Band minimum with Rashba spin–orbit coupling, in an oblique lattice with plane group p1

A spin-½ particle in the infinite plane has H = p² + 0.3 p₁σy − 0.3 p₂σx + V, where p₁ and p₂ are the components of −i∇ along ∇x and across it (on the side of ∇y), and

V = −0.2 C₁ − 0.2 C₂ − 0.1 C₃
C₁ = cos x
C₂ = sin y
C₃ = cos(x + y)

The coordinates are the phases bᵢ·r of the cell's reciprocal basis, so ∇² = ∂x² + 0.5∂x∂y + 1.5∂y², with energies in units of ħ²b₁²/2m. Reciprocal vectors G = (h, j) have integer entries, and |G|² = h² + 0.5hj + 1.5j². Bound its least energy E₁ over all Bloch vectors. Γ is the point k = 0.

Bounds are rounded outwards (lower ones down, upper ones up), and squared distances are rounded up. Percentages come from the printed numbers.

Term by term V ≥ −(0.2×1 + 0.2×1 + 0.1×1) = −0.5, and subdividing the cell proves V ≥ v = −0.441. First bound E₀, the least energy of p² + V, whose eigenfunction is positive and so fully symmetric.

function | t = p² | mean square
f₁ = 1 | 0 | 1
f₂ = cos x | 1 | 1/2
f₃ = cos y | 1.5 | 1/2
f₄ = sin y | 1.5 | 1/2
f₅ = sin(x − y) | 2 | 1/2
f₆ = cos(x + y) | 3 | 1/2
f₇ = sin(x + y) | 3 | 1/2
f₈ = cos 2x | 4 | 1/2
f₉ = cos(2x + y) | 6.5 | 1/2

C₁f₁ = f₂
C₂f₁ = f₄
C₃f₁ = f₆
Vf₁ = −0.2 f₂ − 0.2 f₄ − 0.1 f₆
C₁f₂ = (1/2) f₁ + (1/2) f₈
C₂f₂ = −(1/2) f₅ + (1/2) f₇
C₃f₂ = (1/2) f₃ + (1/2) f₉
Vf₂ = −0.1 f₁ − 0.05 f₃ + 0.1 f₅ − 0.1 f₇ − 0.1 f₈ − 0.05 f₉

Orthogonal to f₁ and f₂, p² + V ≥ t + v ≥ 1 − 0.441 = 0.559. So E = −0.04 is a lower bound if the Schur complement of p² + V − E on f₁ and f₂ is nonnegative. Each other function lowers that by at most the product of its couplings over t + v − E, which leaves [[a, b], [b, c]], with
a = 0.04 − 0.02/1.099 − 0.005/2.599 ≥ 0.0198
c = 0.52 − 0.00125/1.099 − 0.005/1.599 − 0.005/2.599 − 0.005/3.599 − 0.00125/6.099 ≥ 0.5122
b = −0.1
As a > 0 and ac ≥ b², E₀ ≥ −0.04. From above, f₁ + u f₂ has energy (−0.2 u + 0.5 u²)/(1 + 0.5 u²), and u = 0.2 gives E₀ ≤ −0.019. More functions give −0.03464 ≤ E₀ ≤ −0.03463.

Without V the least energy is min [p² − 0.3 |p|] = −0.0225, so E₁ ≥ −0.4635. Multiplying the minimizing spinor plane wave by that eigenfunction gives E₁ ≤ E₀ − 0.0225 ≤ −0.0571. Completing squares, H = (p₁ + 0.15σy)² + (p₂ − 0.15σx)² − 0.045 + V. A gauge field, even a matrix one, can't bring the kinetic energy below that of the spinor's modulus, so this diamagnetic inequality gives E₁ ≥ E₀ − 0.045 ≥ −0.0797. Or give a share s of p² to the spin terms and the rest to V, and add the two parts' least energies. These rows include the best of s = 0.1, 0.2, …, 0.9:

s | spin part ≥ | lattice part ≥ | E₁ ≥
0.3 | −0.0750 | −0.0490 | −0.1240
0.5 | −0.0450 | −0.0673 | −0.1123
0.7 | −0.0322 | −0.1054 | −0.1376

The equal energies at ±k (time reversal) leave 1/2 of the zone, a polygon with corners (3/23, −12/23), (−3/23, 12/23), (14/23, −10/23), (9/23, 10/23) and (9/23, −13/23). Keep 78 spinor waves, and use H ≥ p² − 0.3 |p| − 0.441 on the rest, with |p| ≥ |G| − max |k|, in a Schur complement at energy 0.6, to get a lower matrix. Cut the domain into cells, and let μ be the lower matrix's least eigenvalue at k, which is at most the lowest band there. For any point c, μ − |k − c|² is concave in k, so its least value at the corners bounds the whole cell. With rounded entries, eight triangles give E₁ ≥ −0.0836:

corners | μ there | c | squared distance to c | least difference
(0, 0), (−3/23, 12/23), (9/23, 10/23) | −0.0374, 0.1336, 0.1861 | (0.08, 0.15) | 0.0462, 0.2125, 0.2629 | −0.0836
(3/23, −12/23), (0, 0), (6/23, −1/23) | 0.1336, −0.0374, −0.0479 | (0.15, −0.15) | 0.2114, 0.0450, 0.0353 | −0.0832
(3/23, −12/23), (14/23, −10/23), (6/23, −1/23) | 0.1336, 0.1861, −0.0479 | (0.23, −0.17) | 0.2131, 0.1985, 0.0270 | −0.0795
(3/23, −12/23), (14/23, −10/23), (9/23, −13/23) | 0.1336, 0.1861, 0.1861 | (0.32, −0.49) | 0.0405, 0.0959, 0.0109 | 0.0902
(6/23, −1/23), (0, 0), (9/46, 5/23) | −0.0479, −0.0374, −0.0182 | (0.15, 0.05) | 0.0203, 0.0300, 0.0480 | −0.0682
(6/23, −1/23), (9/46, 5/23), (9/23, 10/23) | −0.0479, −0.0182, 0.1861 | (0.29, 0.05) | 0.0154, 0.0431, 0.2519 | −0.0658
(6/23, −1/23), (1/2, 0), (9/23, 10/23) | −0.0479, 0.0479, 0.1861 | (0.29, 0.05) | 0.0154, 0.0426, 0.2519 | −0.0658
(6/23, −1/23), (14/23, −10/23), (1/2, 0) | −0.0479, 0.1861, 0.0479 | (0.29, −0.08) | 0.0024, 0.2339, 0.0621 | −0.0503

Ritz's value at about (0.074, −0.120), found by the bisection below, gives E₁ ≤ −0.058942. The slack is the distance to the best upper bound, as a share of E₀ − E₁ ≈ 0.0243. Now bisect the worst cell repeatedly, each half keeping its parent's bound if that is better. Here the corner values and distances aren't rounded.

method | E₁ ≥ | slack | time
diamagnetic | −0.0797 | 85% | –
sharing, s = 0.5 | −0.1123 | 220% | –
three triangles | −0.2638 | 843% | 16 ms
eight triangles | −0.0816 | 93% | 50 ms
30 triangles | −0.0624 | 14% | 0.2 s
120 triangles | −0.059010 | 0.28% | 0.9 s
500 triangles | −0.058944 | 0.0082% | 3.4 s

So −0.058944 ≤ E₁ ≤ −0.058942. At Γ the band is at least −0.0374, so the minimum isn't there. The spin terms gain between 1.08 and 1.09 times what they do without V. At other couplings:

spin–orbit terms times | E₀ − E₁ | without V | a near-best k
0.5 | [0.0060, 0.0061] | 0.0056 | (0.03, −0.06)
1 | [0.0243, 0.0244] | 0.0225 | (0.07, −0.12)
1.5 | [0.0549, 0.0550] | 0.0506 | (0.15, −0.17)